A one-dimensional complex ABCD with contact forces

The real line holds one particle A of mass 3 and charge −1, one particle B of mass 9 and charge 1, one particle C of mass 1 and charge 1 and one particle D of mass 1 and charge 4. H = Σpᵢ²/2mᵢ + Σgᵢⱼδ(xᵢ − xⱼ) over six pairs (ħ = 1), with the charges' products g(AB) = −1, g(AC) = −1, g(AD) = −4, g(BC) = 1, g(BD) = 4 and g(CD) = 4. Is ABCD stable, and where is the bottom E of its spectrum?

Decimal bounds are rounded outwards (lower ones down, upper ones up). Percentages come from the printed bounds.

A pair of reduced mass μ has the cusp exp(−κ|x|), with κ = −μg: κ(AB) = 1 × 9/4 = 9/4, κ(AC) = 1 × 3/4 = 3/4, κ(AD) = 4 × 3/4 = 3, κ(BC) = −1 × 9/10 = −9/10, κ(BD) = −4 × 9/10 = −18/5 and κ(CD) = −4 × 1/2 = −2. So AB is bound at −½ × 9/4 × 1 = −9/8, AC is bound at −½ × 3/4 × 1 = −3/8 and AD is bound at −½ × 3 × 4 = −6.

Hall–Post: the internal kinetic energy is the sum of the pairs' relative ones with weights (mᵢ + mⱼ)/14, and each weight divides that pair's energy. Dropping the BC, BD and CD repulsion leaves E ≥ −(9/8)/(6/7) − (3/8)/(2/7) − 6/(2/7) = −189/8 = −23.6250.

Barta: E is at least the least Hψ/ψ of any positive ψ. The product ψ of the six cusps cancels every δ, and decays in each gap at the rate a = Σκ of the pairs spanning it. With vᵢ = −∂ᵢ ln ψ/mᵢ, the twelve orderings up to reflection have
ordering | a | v | Hψ/ψ = −Σ½mv²
ABCD | 6, −3/4, −13/5 | −2, 3/4, 37/20, −13/5 | −5449/400
ABDC | 6, −3/4, −43/20 | −2, 3/4, 7/5, −43/20 | −4729/400
ACBD | 6, 47/20, −13/5 | −2, 73/20, 11/20, −13/5 | −6961/400
ACDB | 6, 47/20, −9/4 | −2, 73/20, 23/5, −1/4 | −9409/400
ADBC | 6, −13/5, −43/20 | −2, 43/5, −1/20, −43/20 | −18121/400
ADCB | 6, −13/5, −9/4 | −2, 43/5, −7/20, −1/4 | −17329/400
BACD | −9/4, −3/4, −13/5 | 1/4, −1/2, 37/20, −13/5 | −2299/400
BADC | −9/4, −3/4, −43/20 | 1/4, −1/2, 7/5, −43/20 | −1579/400
BCAD | −9/4, −13/5, −13/5 | 1/4, 7/20, 0, −13/5 | −1489/400
BDAC | −9/4, 47/20, −43/20 | 1/4, −23/5, 3/2, −43/20 | −6619/400
CABD | −43/20, 47/20, −13/5 | 43/20, −3/2, 11/20, −13/5 | −4171/400
CBAD | −43/20, −13/5, −13/5 | 43/20, 1/20, 0, −13/5 | −2281/400
The least value, in ADBC, proves E ≥ −18121/400 = −45.3025. The rate between AD and BC is −13/5, so ψ is not normalizable and is no trial state.

The v need not be a gradient. Squaring ∂ᵢ + mᵢvᵢ proves E ≥ −max Σ½mv² whenever the separation speeds of two neighbours, before and after their exchange, add up to at least −2g: 2 for AB, 2 for AC, 8 for AD, −2 for BC, −8 for BD and −8 for CD. The optimum rounds to this, with v reversed and negated in mirror images.
ordering | v | Σ½mv²
ABCD | −1.39, 0.31, 1.63, −0.21 | 4.6811
ABDC | −1.77, 0.59, 0, 0 | 6.2658
ACBD | −1.1, 2.78, 0.07, −0.1 | 5.70625
ACDB | −0.85, 2.57, 0.3, −0.04 | 4.4384
ADBC | −1.02, 3.07, 0, 0 | 6.27305
ADCB | −1.01, 3.02, −0.03, 0 | 6.0908
BACD | −0.39, 0.13, 2.91, 0.19 | 4.9619
BADC | −0.19, −0.55, 3.36, 0 | 6.261
BCAD | −0.01, −0.37, −0.89, 3.11 | 6.0931
BDAC | 0, −3.07, 1.02, 0 | 6.27305
CABD | 0, −1.77, 0.59, 0 | 6.2658
CBAD | 0, −0.19, −0.55, 3.36 | 6.261
In ADBC, for instance, AD has 4.09 + 3.91 = 8 with DABC, DB has −3.07 − 0.59 = −3.66 with ABDC and BC has 0 + 0.03 = 0.03 with ADCB. Hence E ≥ −6.27305.

For an upper bound, let the rate in a gap depend freely on the two groups that it separates: a = 3 for A–BCD, 0.01 for B–ACD, 0.01 for C–ABD, 3 for D–ABC, 3 for AB–CD, 3 for AC–BD and 0.01 for AD–BC.
ordering | probability, rounded to sum to 1 | v | Σ½mv² | contacts Σga
ABCD | under 0.0001 | −1, 0, 0, 3 | 6.000 | −3 + 3 + 12 = 12
ABDC | 0.0005 | −1, 0, 2.99, 0.01 | 5.970 | −3 + 12 + 0.04 = 9.04
ACBD | under 0.0001 | −1, 0, 0, 3 | 6.000 | −3 + 3 + 12 = 12
ACDB | 0.0005 | −1, 0, 2.99, 1/900 | 5.970 | −3 + 12 + 0.04 = 9.04
ADBC | 0.1663 | −1, 2.99, 0, 0.01 | 5.970 | −12 + 0.04 + 0.01 = −11.95
ADCB | 0.1663 | −1, 2.99, 0, 1/900 | 5.970 | −12 + 0.04 + 0.01 = −11.95
BACD | 0.0006 | −1/900, −299/300, 0, 3 | 5.990 | −0.01 − 3 + 12 = 8.99
BADC | 0.1663 | −1/900, −299/300, 2.99, 0.01 | 5.960 | −0.01 − 12 + 0.04 = −11.97
BCAD | 0.1663 | −1/900, 0, −299/300, 3 | 5.990 | 0.01 − 0.01 − 12 = −12
BDAC | 0.1663 | −1/900, −2.99, 299/300, 0.01 | 5.960 | 0.04 − 12 − 0.01 = −11.97
CABD | 0.0006 | −0.01, −299/300, 0, 3 | 5.990 | −0.01 − 3 + 12 = 8.99
CBAD | 0.1663 | −0.01, 0, −299/300, 3 | 5.990 | 0.01 − 0.01 − 12 = −12
The unrounded entries give E ≤ −5.9532, and sums of 3, 8 and 24 such functions give −5.9858, −5.9936 and −5.9973 (1.2 s).

Against E ≤ −6, the energy of separated fragments, relative gaps are 294% for Hall–Post, 655% for Barta and 4.5% for the unrounded v, whose bound is −6.2671 (40 ms). Dropping the BC repulsion costs less than 0.002. Dropping the BD repulsion lowers that to −7.331. Dropping the CD repulsion lowers that to −6.620.

The same bound on the fragments gives thresholds of at least −6.2671 for C + ABD, at least −6.0001 for B + ACD, −6 for AD + BC, at least −1.2933 for D + ABC, −9/8 for AB + CD, −3/8 for AC + BD and 0 for A + BCD. The upper bound is not below the value for C + ABD, so stability is left open.